The magnetization curve of a spin-½ Heisenberg strip with three sites, one triangle and one pendant spin per cell

Each cell n ∈ ℤ has spins aₙ, bₙ and cₙ of length ½ (ħ = 1), and

H = H₀ − h Sᶻ_total, with H₀ = Σₙ [aₙ·bₙ + 0.25 (aₙ·cₙ + cₙ·aₙ₊₁) + aₙ·aₙ₊₁].

Bound M, the ground state's Sᶻ per cell, for h ≥ 0.

Bounds on energies, M and h are rounded outwards (lower ones down, upper ones up). Widths come from the printed bounds.

Let e(h) be the ground-state energy per cell. At h = 0.5, the translates of

K = a₁·b₁ + 0.25 a₁·c₁ + 0.25 c₁·a₂ + a₁·a₂ − 0.5 aᶻ₁ − 0.5 bᶻ₁ − 0.5 cᶻ₁

add up to H. The sectors of K begin at 1.375 for total Sᶻ = −2 (1 state), −0.670 for −1 (4), −1.230 for 0 (6), −1.3614 for 1 (4) and −0.125 for 2 (1). The lowest is a root of 512λ⁴ + 768λ³ + 8λ² − 114λ + 9. So e(0.5) ≥ −1.362.

Below, L ≤ e comes in the same way from clusters of up to ten spins, with the best added operator that cancels between translates. These are separate certificates, which are not printed, and L(0.5) = −1.139 improves on the bound from K. A matrix-product state with ⟨H₀⟩ ≤ ε and magnetization m (both rounded safely) gives e ≤ U = ε − hm, rounded up. Reversing all spins shows that M ≥ 0 for h > 0. A ground state at h is a trial state at h′, so (h′ − h)M ≤ U(h) − L(h′), and the best h′ on each side gives the last column. A cluster certificate proves M = 1.5 for h > 2.857.

h | ε | m | U | L | proved M
0 | −0.8738 | 0.5 | −0.8738 | −0.8814 | within ±0.53
0.25 | −0.8738 | 0.5 | −0.9988 | −1.0051 | 0.469 to 0.561
0.5 | −0.8184 | 0.6174 | −1.1271 | −1.139 | 0.49 to 0.84
0.75 | −0.6835 | 0.8398 | −1.3133 | −1.336 | 0.69 to 1.02
1 | −0.5928 | 0.9451 | −1.5379 | −1.578 | 0.80 to 1.07
1.25 | −0.5266 | 1.0044 | −1.7821 | −1.827 | 0.89 to 1.11
1.5 | −0.464 | 1.05 | −2.039 | −2.077 | 0.93 to 1.15
1.75 | −0.3926 | 1.094 | −2.3071 | −2.338 | 0.97 to 1.20
2 | −0.3055 | 1.1404 | −2.5863 | −2.614 | 1.01 to 1.26
2.25 | −0.1936 | 1.1929 | −2.8776 | −2.906 | 1.07 to 1.30
2.5 | −0.0373 | 1.2586 | −3.1838 | −3.216 | 1.13 to 1.38
2.75 | 0.2332 | 1.3611 | −3.5098 | −3.527 | 1.20 to 1.47
3 | 0.625 | 1.5 | −3.875 | −3.875 | 1.5

The trial states stay at m ≈ 1/2 (1/3 of saturation) from h = 0 to 0.25, but with U − L up to 0.0076 there, M is held only loosely. The trial state at h = 0 has, averaged over n, ⟨aᶻₙ⟩ = −0.044, ⟨bᶻₙ⟩ = 0.052, ⟨cᶻₙ⟩ = 0.492, ⟨aₙ·bₙ⟩ = −0.635, ⟨aₙ·cₙ⟩ = −0.060, ⟨cₙ·aₙ₊₁⟩ = −0.060 and ⟨aₙ·aₙ₊₁⟩ = −0.209.

At h = 0.25, the rows 0 and 0.5 give (−0.8814 + 0.9988)/0.25 ≤ M ≤ (−0.9988 + 1.139)/0.25. That interval depends on the cluster (a run of sites in the order a₁, b₁, c₁, a₂, …) as follows. The row a₁…a₂ beats the −1.362 of K on the same cluster, because K has only simple weights and no other added operator.

best of up to three clusters of each length, by the sum of both L | L(0) | L(0.5) | M(0.25) | width, as a part of saturation | time
a₁…a₂ | −1.076 | −1.352 | 0 to 1.42 | 95% | 0.07 s
a₁…b₂ | −1.01 | −1.304 | 0 to 1.23 | 82% | 0.09 s
b₁…a₃ | −1.006 | −1.304 | 0 to 1.23 | 82% | 0.08 s
a₁…a₃ | −0.899 | −1.157 | 0.39 to 0.64 | 17% | 0.3 s
a₁…b₃ | −0.898 | −1.151 | 0.40 to 0.61 | 14% | 0.5 s
b₁…a₄ | −0.887 | −1.142 | 0.44 to 0.58 | 9.3% | 2 s
first table (up to 10 spins) | −0.8814 | −1.139 | 0.469 to 0.561 | 6.1% | 13 s

The rounded table can't prove an exactly flat plateau, but it limits how wide one can be. A state of magnetization M has ⟨H₀⟩ ≥ L + hM for every row of the first table. To be a ground state it must lie at or below every trial energy, which is possible only between the fields listed here for chosen values of M.

M | ⟨H₀⟩ ≥ | lowest h | highest h
0 | −0.8814 | 0 | (−0.8738 + 0.8814)/0.5 ≤ 0.02
1/2 | −0.8801 | 0 | (−0.8184 + 0.8801)/(0.6174 − 0.5) ≤ 0.53
1 | −0.577 | (−0.577 + 0.6835)/(1 − 0.8398) ≥ 0.66 | (−0.3055 + 0.577)/(1.1404 − 1) ≤ 1.94